Bounding H² instead of H: the XY model in a field on an open chain of three sites

Each site has a spin ½ with Pauli matrices X, Y, Z, and a string is a product of these. Enclose the lowest eigenvalue E₀ of
  (a) H = X₁X₂ + 2X₂X₃ + 2Y₁Y₂ + 2Y₂Y₃ − 2X₁ − 2X₂ − 3X₃
  (b) H = −2X₁X₂ − 2X₂X₃ − 4Y₁Y₂ − 4Y₂Y₃ − 5Z₁ − 2Z₂ − 5Z₃
  (c) H = −2X₁X₂ − 4X₂X₃ − 3Y₁Y₂ − 3Y₂Y₃ − 4X₁ − 3X₂ − 4X₃

Bounds are rounded outwards (lower ones down, upper ones up). Percentages come from the rounded numbers as printed.

(a) A sum Σ aP of mutually anticommuting strings squares to Σ a², so it is at least −√(Σ a²). Splitting the terms into such groups,
  2Y₁Y₂ + 2X₂X₃ ≥ −√(4 + 4) = −2√2
  −3X₃ + 2Y₂Y₃ ≥ −√(9 + 4) = −√13
  −2X₁ − 2X₂ + X₁X₂ ≥ −5 (term by term)
and E₀ ≥ −5 − 2√2 − √13 ≥ −11.4340.

In H², only commuting pairs leave cross terms:
  2(X₁X₂)(2X₂X₃) = 4X₁X₃
  2(X₁X₂)(2Y₁Y₂) = −4Z₁Z₂
  2(X₁X₂)(−2X₁) = −4X₂
  2(X₁X₂)(−2X₂) = −4X₁
  2(X₁X₂)(−3X₃) = −6X₁X₂X₃
  2(2X₂X₃)(2Y₂Y₃) = −8Z₂Z₃
  2(2X₂X₃)(−2X₁) = −8X₁X₂X₃
  2(2X₂X₃)(−2X₂) = −8X₃
  2(2X₂X₃)(−3X₃) = −12X₂
  2(2Y₁Y₂)(2Y₂Y₃) = 8Y₁Y₃
  2(2Y₁Y₂)(−3X₃) = −12Y₁Y₂X₃
  2(2Y₂Y₃)(−2X₁) = −8X₁Y₂Y₃
  2(−2X₁)(−2X₂) = 8X₁X₂
  2(−2X₁)(−3X₃) = 12X₁X₃
  2(−2X₂)(−3X₃) = 12X₂X₃
So H² = 30 + 16X₁X₃ − 4Z₁Z₂ − 16X₂ − 4X₁ − 14X₁X₂X₃ − 8Z₂Z₃ − 8X₃ + 8Y₁Y₃ − 12Y₁Y₂X₃ − 8X₁Y₂Y₃ + 8X₁X₂ + 12X₂X₃. Shifting H cancels X₂ and X₁X₂: (H − 4)² = 46 + 16X₁X₃ − 4Z₁Z₂ + 12X₁ − 14X₁X₂X₃ − 8Z₂Z₃ + 16X₃ − 4X₂X₃ + 8Y₁Y₃ − 12Y₁Y₂X₃ − 16Y₁Y₂ − 8X₁Y₂Y₃ − 16Y₂Y₃.

Grouping again,
  12X₁ − 16Y₁Y₂ ≤ √(144 + 256) = 20
  −4Z₁Z₂ − 4X₂X₃ ≤ √(16 + 16) = 4√2
  16X₃ − 8Z₂Z₃ + 8Y₁Y₃ ≤ √(256 + 64 + 64) = 8√6
  16X₁X₃ − 12Y₁Y₂X₃ − 16Y₂Y₃ ≤ √(256 + 144 + 256) = 4√41
  −14X₁X₂X₃ − 8X₁Y₂Y₃ ≤ 22 (term by term)
Thus (H − 4)² ≤ 88 + 4√2 + 8√6 + 4√41 and E₀ ≥ −7.7842.

For an upper bound, take the state (unnormalized, with Z = 1 on ↑):
  2|↑↑↓⟩ − 3|↑↓↑⟩ − 2|↑↓↓⟩ + 2|↓↑↑⟩ + 3|↓↑↓⟩ − 2|↓↓↑⟩ on sites 1, 2 and 3, with ⟨X₁⟩ = ⟨X₃⟩ = 12/17, ⟨X₂⟩ = −8/17, ⟨X₁X₂⟩ = ⟨Y₁Y₂⟩ = ⟨X₂X₃⟩ = ⟨Y₂Y₃⟩ = −12/17
This gives ⟨H⟩ = −12/17 + 2·(−12/17) + 2·(−12/17) + 2·(−12/17) − 2·(12/17) − 2·(−8/17) − 3·(12/17) = −128/17 ≤ −7.5294.

Hence −7.7842 ≤ E₀ ≤ −7.5294, a gap of 3.4% of the trial energy's depth below the spectrum's mean (at 0). Numerically (uncertified) E₀ ≈ −7.5655, so the lower bound has 86% of the slack.

(b) Grouping the terms,
  −5Z₁ − 4Y₁Y₂ ≥ −√(25 + 16) = −√41
  −2X₁X₂ − 2Z₂ − 4Y₂Y₃ ≥ −√(4 + 4 + 16) = −2√6
  −2X₂X₃ − 5Z₃ ≥ −√(4 + 25) = −√29
and E₀ ≥ −2√6 − √29 − √41 ≥ −16.6873.

The cross terms are
  2(−2X₁X₂)(−2X₂X₃) = 8X₁X₃
  2(−2X₁X₂)(−4Y₁Y₂) = −16Z₁Z₂
  2(−2X₁X₂)(−5Z₃) = 20X₁X₂Z₃
  2(−2X₂X₃)(−4Y₂Y₃) = −16Z₂Z₃
  2(−2X₂X₃)(−5Z₁) = 20Z₁X₂X₃
  2(−4Y₁Y₂)(−4Y₂Y₃) = 32Y₁Y₃
  2(−4Y₁Y₂)(−5Z₃) = 40Y₁Y₂Z₃
  2(−4Y₂Y₃)(−5Z₁) = 40Z₁Y₂Y₃
  2(−5Z₁)(−2Z₂) = 20Z₁Z₂
  2(−5Z₁)(−5Z₃) = 50Z₁Z₃
  2(−2Z₂)(−5Z₃) = 20Z₂Z₃
So H² = 94 + 8X₁X₃ + 4Z₁Z₂ + 20X₁X₂Z₃ + 4Z₂Z₃ + 20Z₁X₂X₃ + 32Y₁Y₃ + 40Y₁Y₂Z₃ + 40Z₁Y₂Y₃ + 50Z₁Z₃.

Grouping again,
  4Z₁Z₂ + 8X₁X₃ + 20Z₁X₂X₃ ≤ √(16 + 64 + 400) = 4√30
  50Z₁Z₃ + 20X₁X₂Z₃ + 40Z₁Y₂Y₃ ≤ √(2500 + 400 + 1600) = 30√5
  4Z₂Z₃ + 40Y₁Y₂Z₃ + 32Y₁Y₃ ≤ √(16 + 1600 + 1024) = 4√165
Thus H² ≤ 94 + 30√5 + 4√30 + 4√165 and E₀ ≥ −15.3093.

For an upper bound, take the state:
  |↑↑↓⟩ + 2|↑↓↑⟩ + |↓↑↑⟩ on sites 1, 2 and 3, with ⟨Z₁⟩ = ⟨Z₃⟩ = ⟨X₁X₂⟩ = ⟨Y₁Y₂⟩ = ⟨X₂X₃⟩ = ⟨Y₂Y₃⟩ = 2/3, ⟨Z₂⟩ = −1/3
This gives ⟨H⟩ = −2·(2/3) − 2·(2/3) − 4·(2/3) − 4·(2/3) − 5·(2/3) − 2·(−1/3) − 5·(2/3) = −14.

Hence −15.3093 ≤ E₀ ≤ −14, a gap of 9.4% of the trial energy's depth below the spectrum's mean (at 0). Numerically E₀ ≈ −14.1033, so the lower bound has 92% of the slack.

(c) Grouping the terms,
  −3Y₁Y₂ − 4X₂X₃ ≥ −√(9 + 16) = −5
  −4X₃ − 3Y₂Y₃ ≥ −√(16 + 9) = −5
  −4X₁ − 3X₂ − 2X₁X₂ ≥ −9 (term by term)
and E₀ ≥ −19.

The cross terms are
  2(−2X₁X₂)(−4X₂X₃) = 16X₁X₃
  2(−2X₁X₂)(−3Y₁Y₂) = −12Z₁Z₂
  2(−2X₁X₂)(−4X₁) = 16X₂
  2(−2X₁X₂)(−3X₂) = 12X₁
  2(−2X₁X₂)(−4X₃) = 16X₁X₂X₃
  2(−4X₂X₃)(−3Y₂Y₃) = −24Z₂Z₃
  2(−4X₂X₃)(−4X₁) = 32X₁X₂X₃
  2(−4X₂X₃)(−3X₂) = 24X₃
  2(−4X₂X₃)(−4X₃) = 32X₂
  2(−3Y₁Y₂)(−3Y₂Y₃) = 18Y₁Y₃
  2(−3Y₁Y₂)(−4X₃) = 24Y₁Y₂X₃
  2(−3Y₂Y₃)(−4X₁) = 24X₁Y₂Y₃
  2(−4X₁)(−3X₂) = 24X₁X₂
  2(−4X₁)(−4X₃) = 32X₁X₃
  2(−3X₂)(−4X₃) = 24X₂X₃
So H² = 79 + 48X₁X₃ − 12Z₁Z₂ + 48X₂ + 12X₁ + 48X₁X₂X₃ − 24Z₂Z₃ + 24X₃ + 18Y₁Y₃ + 24Y₁Y₂X₃ + 24X₁Y₂Y₃ + 24X₁X₂ + 24X₂X₃.

Grouping again,
  48X₂ + 24Y₁Y₂X₃ ≤ √(2304 + 576) = 24√5
  −12Z₁Z₂ + 24X₂X₃ ≤ √(144 + 576) = 12√5
  24X₃ − 24Z₂Z₃ + 18Y₁Y₃ ≤ √(576 + 576 + 324) = 6√41
  48X₁X₃ + 24X₁Y₂Y₃ ≤ √(2304 + 576) = 24√5
  12X₁ + 24X₁X₂ + 48X₁X₂X₃ ≤ 84 (term by term)
Thus H² ≤ 163 + 60√5 + 6√41 and E₀ ≥ −18.319.

For an upper bound, take the state:
  3|↑↑↑⟩ + 5|↑↑↓⟩ + 6|↑↓↑⟩ + 5|↑↓↓⟩ + 5|↓↑↑⟩ + 6|↓↑↓⟩ + 5|↓↓↑⟩ + 3|↓↓↓⟩ on sites 1, 2 and 3, with ⟨X₁⟩ = ⟨X₃⟩ = ⟨X₁X₂⟩ = ⟨X₂X₃⟩ = 18/19, ⟨X₂⟩ = 86/95, ⟨Y₁Y₂⟩ = ⟨Y₂Y₃⟩ = 6/19
This gives ⟨H⟩ = −2·(18/19) − 4·(18/19) − 3·(6/19) − 3·(6/19) − 4·(18/19) − 3·(86/95) − 4·(18/19) = −1698/95 ≤ −17.8736.

Hence −18.319 ≤ E₀ ≤ −17.8736, a gap of 2.5% of the trial energy's depth below the spectrum's mean (at 0). Numerically E₀ ≈ −17.8963, so the lower bound has 95% of the slack.